A rational local energy for a Coulomb-plus-quadratic potential in three dimensions

(a) A particle in three dimensions has H = −∇² + V with V = 2r² − 16/r (ħ²/2m = 1). E₀ is its lowest energy. Bound E₀ by Barta's inequality, with a polynomial factor in the positive function, and by a trial state.
(b) E₀ is its lowest energy with angular momentum ℓ = 2. The rest is as in (a).
(c) E₀ is its lowest energy with angular momentum ℓ = 3. The rest is as in (a).

Bounds are rounded outwards (lower ones down, upper ones up). Gaps and percentages come from the rounded numbers as printed.

(a) The ground state has no node, so work among radial states. Here ∇²ψ = ψ″ + 2ψ′/r, with weight r².

If ψ > 0 and U = Hψ/ψ, the energy of any gψ is ∫ψ²(g′² + Ug²) with the same weight, so E₀ ≥ inf U.

Take ψ = (1 + r/5)φ with φ = e^(−41r/5). Then
  ψ′/φ = −41r/25 − 8
  ∇²ψ/φ = 1681r/125 + 1517/25 − 16/r
  U = (2r³/5 + 2r² − 1681r/125 − 1597/25)/(1 + r/5)
  (r + 5)(U + 959/15) = 2r³ + 10r² − 248r/75 + 4/15 = 2r(r − 1/5)² + (54/5)(r − 127/810)² + 71/60750 ≥ 0
so E₀ ≥ −959/15 > −63.9334.

Upper bound. The mean energy of any trial state is at least E₀. The state ψ = e^(−ar) has ⟨rⁿ⁺¹⟩/⟨rⁿ⟩ = (n + 3)/(2a), and kinetic energy a². So ⟨H⟩ = a² + 6/a² − 16a, which has a minimum near a = 8.01, and a = 8 gives E₀ ≤ 64 + 3/32 − 128 = −2045/32 < −63.9062.

So −63.9334 ≤ E₀ ≤ −63.9062, a gap of 0.042% of the kinetic energy (64.2). Numerically (uncertified) E₀ ≈ −63.90649. On the same scale the lower bound misses it by 0.042%, and the upper by 0.00045%.

(b) Writing ψ = r²Yf(r), with Y a spherical harmonic, makes f a radial function in 7 dimensions, with ∇²f = f″ + 6f′/r and weight r⁶.

If f > 0 and U = Hf/f, the energy of any gf is ∫f²(g′² + Ug²) with the same weight, so E₀ ≥ inf U.

Take f = φ = e^(−3r). Then
  f′/φ = −3
  ∇²f/φ = 9 − 18/r
  U = 2r² − 9 + 2/r
  r(U + 21/4) = 2r³ − 15r/4 + 2 = 2r(r − 3/4)² + 3(r − 13/16)² + 5/256 ≥ 0
so E₀ ≥ −21/4 = −5.25.

Take f = (1 + r)φ with φ = e^(−11r/3). Then
  f′/φ = −11r/3 − 8/3
  ∇²f/φ = 121r/9 − 143/9 − 16/r
  U = (2r³ + 2r² − 121r/9 − 1/9)/(1 + r)
  (r + 1)(U + 29/6) = 2r³ + 2r² − 155r/18 + 85/18 = (r − 5/6)²(2r + 2) + (10/3)(r − 1)² ≥ 0
so E₀ ≥ −29/6 > −4.834.

Take f = (1 + r + 5r²/2)φ with φ = e^(−23r/5). Then
  f′/φ = −23r²/2 + 2r/5 − 18/5
  ∇²f/φ = 529r²/10 − 2346r/25 + 484/25 − 108/(5r)
  U = (5r⁴ + 2r³ − 509r²/10 + 1346r/25 − 884/25 + 28/(5r))/(1 + r + 5r²/2)
  r(5r² + 2r + 2)(U + 332/75) = 10r⁵ + 4r⁴ − 239r³/3 + 1748r²/15 − 928r/15 + 56/5 = (r − 1/2)²[10r(r − 11/10)² + 36(r − 301/270)² + 7/16200] + (1/8)(r − 1/3)² + 1/1440 ≥ 0
so E₀ ≥ −332/75 > −4.427.

Upper bound. The state f = e^(−ar) has ⟨rⁿ⁺¹⟩/⟨rⁿ⟩ = (n + 7)/(2a), and kinetic energy a². So ⟨H⟩ = a² + 28/a² − 16a/3, which has a minimum near a = 3.39, and a = 7/2 gives E₀ ≤ 49/4 + 16/7 − 56/3 = −347/84 < −4.130.

A more flexible state does better. Take f = (1 + 21r/5)φ with φ = e^(−21r/5), so that f′/φ = −441r/25. Averaging over the normalized φ², ⟨rⁿ⁺¹⟩/⟨rⁿ⟩ = 5(n + 7)/42, so ⟨1/r⟩ = 7/5, ⟨r⟩ = 5/6, ⟨r²⟩ = 50/63, ⟨r³⟩ = 125/147 and ⟨r⁴⟩ = 3125/3087. Then
  norm = ⟨441r²/25 + 42r/5 + 1⟩ = 14 + 7 + 1 = 22
  kinetic = ⟨194481r²/625⟩ = 6174/25
  potential = ⟨882r⁴/25 + 84r³/5 + 2r² − 7056r/25 − 672/5 − 16/r⟩ = 250/7 + 100/7 + 100/63 − 1176/5 − 672/5 − 112/5 = −21446/63
and E₀ ≤ (6174/25 − 21446/63)/22 < −4.247.

So −4.427 ≤ E₀ ≤ −4.247, a gap of 1.6% of the kinetic energy (11.2). Numerically (uncertified) E₀ ≈ −4.2670. On the same scale the lower bounds −5.250, −4.834 and −4.427 miss it by 8.8%, 5.1% and 1.4%, and the upper bounds −4.130 and −4.247 by 1.2% and 0.18%.

(c) Writing ψ = r³Yf(r), with Y a spherical harmonic, makes f a radial function in 9 dimensions, with ∇²f = f″ + 8f′/r and weight r⁸.

Take f = φ = e^(−3r). Then
  f′/φ = −3
  ∇²f/φ = 9 − 24/r
  U = 2r² − 9 + 8/r
  r(U − 1/2) = 2r³ − 19r/2 + 8 = (r − 5/4)²(2r + 39/8) + (1/8)(r − 7/4)² ≥ 0
so E₀ ≥ 1/2 = 0.5.

Take f = (1 − r + 3r²)φ with φ = e^(−9r/2). It is positive, as 3r² − r + 1 = 3(r − 1/6)² + 11/12. Then
  f′/φ = −27r²/2 + 21r/2 − 11/2
  ∇²f/φ = 243r²/4 − 729r/4 + 477/4 − 44/r
  U = (6r⁴ − 2r³ − 235r²/4 + 537r/4 − 413/4 + 28/r)/(1 − r + 3r²)
  r(3r² − r + 1)(U − 129/100) = 6r⁵ − 2r⁴ − 3131r³/50 + 6777r²/50 − 5227r/50 + 28 = (r − 7/5)²[(r − 2/3)²(6r + 34/5) + 16(r − 5/6)² + 19r/150 + 16/105] + r²/70 + 14r/625 ≥ 0
so E₀ ≥ 129/100 = 1.29.

Upper bound, from the last function. Averaging over the normalized φ², ⟨rⁿ⁺¹⟩/⟨rⁿ⟩ = (n + 9)/9, so ⟨1/r⟩ = 9/8, ⟨r⟩ = 1, ⟨r²⟩ = 10/9, ⟨r³⟩ = 110/81, ⟨r⁴⟩ = 440/243, ⟨r⁵⟩ = 5720/2187 and ⟨r⁶⟩ = 80080/19683. Then
  norm = ⟨9r⁴ − 6r³ + 7r² − 2r + 1⟩ = 440/27 − 220/27 + 70/9 − 2 + 1 = 403/27
  kinetic = ⟨729r⁴/4 − 567r³/2 + 1035r²/4 − 231r/2 + 121/4⟩ = 330 − 385 + 575/2 − 231/2 + 121/4 = 589/4
  potential = ⟨18r⁶ − 12r⁵ + 14r⁴ − 148r³ + 98r² − 112r + 32 − 16/r⟩ = 160160/2187 − 22880/729 + 6160/243 − 16280/81 + 980/9 − 112 + 32 − 18 = −268786/2187
and E₀ ≤ (589/4 − 268786/2187)/(403/27) < 1.632.

So 1.290 ≤ E₀ ≤ 1.632, a gap of 3.3% of the kinetic energy (10.4). Numerically (uncertified) E₀ ≈ 1.5777. On the same scale the lower bounds 0.500 and 1.290 miss it by 10% and 2.8%, and the upper by 0.52%.